Free energy of a spin-1/2 Heisenberg cluster on a wheel of 8 spokes

Quantum spins a, b, c, d, e, f, g, h, i of size 1/2 have H = ΣJ S·S′ = a·b + a·c + a·d + a·e + a·f + a·g + a·h + a·i + b·c + b·i + c·d + d·e + e·f + f·g + g·h + h·i. With ħ and Boltzmann's constant 1, bound F = −T ln Z at T = 1.

Bounds are rounded outwards (lower ones down, upper ones up), and the gaps between them come from the printed numbers.

There are 2⁹ = 512 states. With X = S(S + 1) = 3/4, the means mₙ of Hⁿ over them are m₁ = 0, m₂ = ΣJ²XX′/3 = (16×(3/4)²)/3 = 3 and, with eight triangles, abc, abi, acd, ade, aef, afg, agh and ahi, m₃ = (2/3)ΣΠ(JX) − ΣJ³XX′/6 = (2/3)(8×27/64) − 9/6 = 3/4. Exact integer traces give the next ones as 87/4, 195/16, 1773/8, 3087/16.

Adding angular momenta, b·(a + c + i) ≥ −5/4, (a·c + a·d + c·d) ≥ −3/4, e·(a + d + f) ≥ −5/4, (a·f + a·g + f·g) ≥ −3/4, (a·h + a·i + h·i) ≥ −3/4 and g·h ≥ −3/4, so H ≥ −11/2. Parallel spins give the ceiling 4.

Z/512 is the mean over the spectrum of φ(x) = exp(−x), whose derivatives alternate in sign. A Gauss, Radau or Lobatto rule replaces the spectrum by a few weighted nodes with the same first K moments. It fixes none, one or both of those two ends as nodes, and the others are the roots of an orthogonal polynomial. By Hermite's remainder it overestimates Z if it has a node at −11/2, and otherwise underestimates it.
K = 2: Radau gives (12/133) φ(−11/2) + (121/133) φ(6/11) ≈ 22.08 + 0.53, so F ≥ −9.357.
   Radau gives (16/19) φ(−3/4) + (3/19) φ(4) ≈ 1.783 + 0.003, so F ≤ −6.818.
K = 3: Lobatto gives (288/7543) φ(−11/2) + 0.8506 φ(−21/76) + (687/6175) φ(4) ≈ 9.34 + 1.12 + 0.002, so F ≥ −8.587.
   Gauss, from the roots of 4x² − x − 12, gives 0.5360 φ((1 − √193)/8) + 0.4640 φ((1 + √193)/8) ≈ 2.686 + 0.072, so F ≤ −7.252.
K = 4: Radau, from the roots of 458x² − 483x − 1173, gives 0.013105 φ(−11/2) + 0.62648 φ(−1.1577) + 0.3604 φ(2.212) ≈ 3.207 + 1.994 + 0.039, so F ≥ −7.895.
   Radau, from the roots of 192x² + 220x − 375, gives 0.3673 φ(−25/12) + 0.5765 φ(15/16) + (201/3577) φ(4) ≈ 2.950 + 0.226 + 0.001, so F ≤ −7.394.
K = 5: Lobatto, from the roots of 8446x² + 3323x − 18252, gives 0.005788 φ(−11/2) + 0.4613 φ(−1.680) + 0.4882 φ(1.286) + 0.04470 φ(4) ≈ 1.416 + 2.475 + 0.135 + 0.001, so F ≥ −7.632.
   Gauss, from the roots of 268x³ − 96x² − 1919x + 87, gives 0.22668 φ(−2.5266) + 0.5809 φ(0.04525) + 0.1924 φ(2.840) ≈ 2.836 + 0.555 + 0.011, so F ≤ −7.462.
K = 6: Radau, from the roots of x³ − 1.3817x² − 6.0811x + 2.9459, gives 0.0026148 φ(−11/2) + 0.31783 φ(−2.1275) + 0.53255 φ(0.4531) + 0.14701 φ(3.056) ≈ 0.6398 + 2.6678 + 0.3385 + 0.0069, so F ≥ −7.534.
   Radau, from the roots of x³ + 1.6116x² − 4.9034x − 3.5226, gives 0.13709 φ(−2.8873) + 0.5174 φ(−0.6376) + 0.3146 φ(1.913) + 0.03094 φ(4) ≈ 2.460 + 0.979 + 0.046 + 0.001, so F ≤ −7.487.

Twenty traces took 0.1 s. Gaps are relative to −T ln 512 − F, which is 1.26 at the last row's midpoint, and K = 11 is skipped.
K | F ≥ | F ≤ | gap
6 | −7.534 | −7.487 | 3.7%
7 | −7.504 | −7.493 | 0.87%
8 | −7.4984 | −7.4957 | 0.21%
9 | −7.49661 | −7.49615 | 0.037%
10 | −7.496354 | −7.496263 | 0.0072%
12 | −7.4962855 | −7.4962830 | 0.00020%
13 | −7.49628370 | −7.49628341 | 2.3×10⁻⁵%
For the lower bound at K = 6, the bond-by-bond floor −12 gives −8.141, and the floor −4.13 from a certified diagonalization gives −7.511.

The susceptibility has χT = tr M²e^(−H/T)/Z, with M = ΣSᶻ. The same rules bound that trace, on the spectrum weighted by M², and it is divided by the opposite bound on Z. The mean of M² over all states is ΣX/3 = 9/4, that of M²H is (2/9)ΣJXX′ = 2, and higher powers of H give 9, 311/16, 1297/16, 15083/64. With K = 12:
T | F ≥ | F ≤ | χT ≥ | χT ≤
4 | −25.318 | −25.317 | 1.818 | 1.819
2 | −13.175 | −13.174 | 1.507 | 1.508
1 | −7.497 | −7.496 | 1.100 | 1.101
1/2 | −5.152 | −5.149 | 0.641 | 0.648
1/4 | −4.58 | −4.37 | 0.13 | 1.08